A particle in a wavy disc with the harmonics 1 and 4

A hard wall follows (0.8ρ cos t, ρ sin t), with ρ = 1 + 0.4 cos t − 0.05 cos 4t. Bound the lowest eigenvalue λ of the continuum −∇² inside.

Bounds, including those on the sums u and v, are rounded outwards (lower ones down, upper ones up). Percentages come from the printed bounds.

The area is 0.865π, so Faber–Krahn gives λ ≥ 6.685. In polar coordinates, these two sums solve −∇²ψ = k²ψ exactly, for k = 2.57 and 2.73:

u = J₀(2.57r) + J₁(2.57r) cos θ − 0.35 J₂(2.57r) cos 2θ + 0.1 J₃(2.57r) cos 3θ − 1.2 J₄(2.57r) cos 4θ + 1.3 J₅(2.57r) cos 5θ
v = J₀(2.73r) + 1.3 J₁(2.73r) cos θ − 0.34 J₂(2.73r) cos 2θ + 0.13 J₃(2.73r) cos 3θ − 1.1 J₄(2.73r) cos 4θ + 0.92 J₅(2.73r) cos 5θ

Along the part of the wall that symmetry doesn't repeat, with each term rounded to three decimals and left out if that gives zero:

t | r, θ | u on the wall | v on the wall
0° | 1.080, 0.0° | −0.175 + 0.418 − 0.167 + 0.027 − 0.125 + 0.040 = 0.018 | −0.242 + 0.465 − 0.165 + 0.039 − 0.138 + 0.037 = −0.004
15° | 1.109, 18.5° | −0.206 + 0.372 − 0.134 + 0.016 − 0.037 − 0.002 = 0.009 | −0.270 + 0.405 − 0.132 + 0.023 − 0.041 − 0.002 = −0.017
30° | 1.172, 35.8° | −0.264 + 0.271 − 0.054 − 0.009 + 0.128 − 0.057 = 0.015 | −0.320 + 0.276 − 0.052 − 0.013 + 0.141 − 0.052 = −0.020
45° | 1.207, 51.3° | −0.293 + 0.188 + 0.037 − 0.029 + 0.158 − 0.015 = 0.046 | −0.343 + 0.181 + 0.036 − 0.042 + 0.172 − 0.013 = −0.009
60° | 1.169, 65.2° | −0.261 + 0.142 + 0.110 − 0.030 + 0.025 + 0.047 = 0.033 | −0.318 + 0.145 + 0.107 − 0.043 + 0.028 + 0.042 = −0.039
75° | 1.065, 77.9° | −0.159 + 0.090 + 0.151 − 0.015 − 0.079 + 0.033 = 0.021 | −0.228 + 0.101 + 0.150 − 0.023 − 0.088 + 0.030 = −0.058
90° | 0.950, 90.0° | −0.019 + 0.153 − 0.082 = 0.052 | −0.094 + 0.156 − 0.092 = −0.030
105° | 0.861, 102.1° | 0.103 − 0.116 + 0.127 + 0.010 − 0.039 − 0.013 = 0.072 | 0.029 − 0.145 + 0.131 + 0.015 − 0.044 − 0.012 = −0.026
120° | 0.787, 114.8° | 0.211 − 0.241 + 0.081 + 0.013 + 0.007 − 0.008 = 0.063 | 0.139 − 0.307 + 0.085 + 0.019 + 0.008 − 0.007 = −0.063
135° | 0.695, 128.7° | 0.349 − 0.363 + 0.023 + 0.009 + 0.024 + 0.001 = 0.043 | 0.284 − 0.472 + 0.025 + 0.013 + 0.028 + 0.001 = −0.121
150° | 0.580, 144.2° | 0.517 − 0.451 − 0.025 + 0.002 + 0.011 + 0.002 = 0.056 | 0.465 − 0.599 − 0.027 + 0.003 + 0.013 + 0.002 = −0.143
165° | 0.480, 161.5° | 0.655 − 0.480 − 0.047 − 0.002 − 0.002 = 0.124 | 0.615 − 0.646 − 0.050 − 0.003 − 0.002 = −0.086
180° | 0.440, 180.0° | 0.705 − 0.480 − 0.050 − 0.003 − 0.005 − 0.001 = 0.166 | 0.671 − 0.648 − 0.054 − 0.004 − 0.006 − 0.001 = −0.042

A fine grid with a bound on the second derivative proves u ≥ 0.0067 and v ≤ −0.0033 on the whole wall. As v(0) = 1, a nodal domain of v lies inside, so λ ≤ 2.73² = 7.4529. If u were negative somewhere inside, that nodal domain would have the level 2.57², and so by Faber–Krahn an area of at least 0.8755π. The area 0.865π is too small. So u is positive, and by Barta λ ≥ 2.57² = 6.6049, which falls short of the first bound. Linear programs for the coefficients, which must leave a margin for the gaps in the grid, give:

highest order | lower | upper | gap/upper | time
0 | 3.96 | none found | – | 0.2 s
1 | 5.80 | 8.72 | 33% | 0.4 s
2 | 6.27 | 7.85 | 20% | 0.4 s
4 | 6.72 | 7.35 | 8.6% | 0.5 s
7 | 6.95 | 7.14 | 2.7% | 0.8 s
11 | 6.993 | 7.093 | 1.4% | 1.1 s
17 | 7.008 | 7.078 | 0.99% | 1.1 s

The best lower bound, 7.008, beats Faber–Krahn by 4.8%.